Ground state of 21 particles with the Riesz repulsion 1/r² on a sphere under gravity

21 identical classical particles lie on the sphere ρ² + z² = 1, each with the energy U = 5(1 + z) (ρ is the distance from the z axis). Each of the 210 pairs adds v = 1/r², with r the straight-line distance. Enclose the lowest energy E₀ over all configurations.

Bounds are rounded outwards (lower ones down, upper ones up). Gaps come from the printed bounds.

The tangent in r² at r = 1.45 gives v ≥ 0.95124 − 0.22622r² (rounded outwards). All points lie in a ball of squared radius 1, so Σ_pairs r² ≤ 441, while U ≥ 0, and E₀ ≥ 99.

The best of 600 numerical descents (point group C1), with its particles grouped by place on the meridian, and with distances and energies from the unrounded positions:
particles | ρ | z | azimuths φ (°) | nearest r | ΣU | Σv within
2 | 0.49 to 0.61 | 0.79 to 0.87 | 138 268 | 0.87 to 0.9 | 18.312 | 0.993
1 | 0.749 | 0.663 | 21 | 0.845 | 8.314 | 0
3 | 0.92 to 0.94 | 0.34 to 0.4 | 80 193 321 | 0.76 to 0.77 | 20.621 | 1.171
2 | 0.993 | 0.1 to 0.13 | 130 240 | 0.72 to 0.78 | 11.167 | 0.378
10 | 0.72 to 1 | −0.7 to −0.08 | 0 15 45 89 132 170 213 260 283 320 | 0.67 to 0.72 | 30.075 | 39.496
3 | 0.3 to 0.48 | −0.95 to −0.88 | 76 186 312 | 0.668 | 1.357 | 6.050
Pairs between rows add 109.894. The total, verified and rounded up, gives E₀ ≤ 247.83.

Let K(x, x′) = Σ_m K_m(s, s′) cos m(φ − φ′), s being the place on the meridian. If each K_m is a positive semidefinite form in a few functions of s, then Σ_ij K, with i = j included, is a sum of squares. Subtracting it and sharing the one-body terms among the pairs gives E₀ ≥ 210 min [v − 2K(x, x′) + W(x) + W(x′)] with W = [U − K(x, x)]/20. With functions adapted to the trial configuration above, a semidefinite program picks K at sampled positions, and the minimum is then bounded rigorously on small cells that cover all positions. Its dual, the relaxed optimum, is a pair distribution that no configuration need have. The table gives its (uncertified) particle count and mean z in zones cut midway between the rows above, omitting zones with under 0.01 and merging neighbours whose means nearly coincide. Gaps are relative to 21a|v′(a)| = 82.8, with a = 0.712 the median nearest distance.
functions for m = 0, 1, … | relaxed optimum | lower bound | gap | seconds
5 3 1 | 0.07 at 0.89, 6.26 at 0.48, 0.07 at 0.18, 14.41 at −0.62, 0.19 at −0.91 | 209.9 | 46% | 4.8
6 4 3 1 1 | 0.11 at 0.88, 0.34 at 0.61, 6.28 at 0.44, 0.27 at 0.12, 11.72 at −0.5, 2.28 at −0.91 | 229.9 | 22% | 6.9
8 6 5 4 3 2 1 | 1.69 at 0.84, 1.03 at 0.65, 3.02 at 0.37, 2.04 at 0.15, 9.72 at −0.4, 3.5 at −0.88 | 245.80 | 2.5% | 5.7
11 9 8 7 6 5 3 2 2 1 | 1.77 at 0.85, 1.35 at 0.64, 2.12 at 0.41, 3.14 at 0.14, 9.52 at −0.41, 3.1 at −0.9 | 247.02 | 0.98% | 10
13 12 11 10 9 8 7 6 5 3 3 2 1 | 1.82 at 0.85, 1.51 at 0.62, 2.15 at 0.38, 2.86 at 0.13, 9.82 at −0.42, 2.84 at −0.9 | 247.08 | 0.91% | 18

Of the best kernel's gap of 0.75 (with shares from unrounded values), 41% is the trial's Σ_ij K, led by m = 3 (13%), m = 1 (7%), m = 6 (6%) and m = 4 (4%). Passing from sampled positions to whole cells loses 20%, and the rest is pairs above the minimum.

The number n of particles with z > cos(25π/32) ≈ −0.773 is 18 in the trial and 17.77 in the best kernel's relaxed optimum. Adding up the table's zones by their means would give 18.16, but the cut runs through a zone. Once n is fixed, pairs with two, one or no particles there can have separate minima. For n = 18 a new kernel gives 153 × 1.17646 + 54 × 1.17628 + 3 × 1.17632 ≥ 247.04. One more kernel is made for n = 0 to 17 together and one for n = 19 to 21 together (25 s in all), and each n takes the best bound from any kernel, the earlier ones included. That is 247.08 for every n. No value of n is ruled out. In all, 247.08 ≤ E₀ ≤ 247.83, a gap of 0.91% against the tangent's 180%.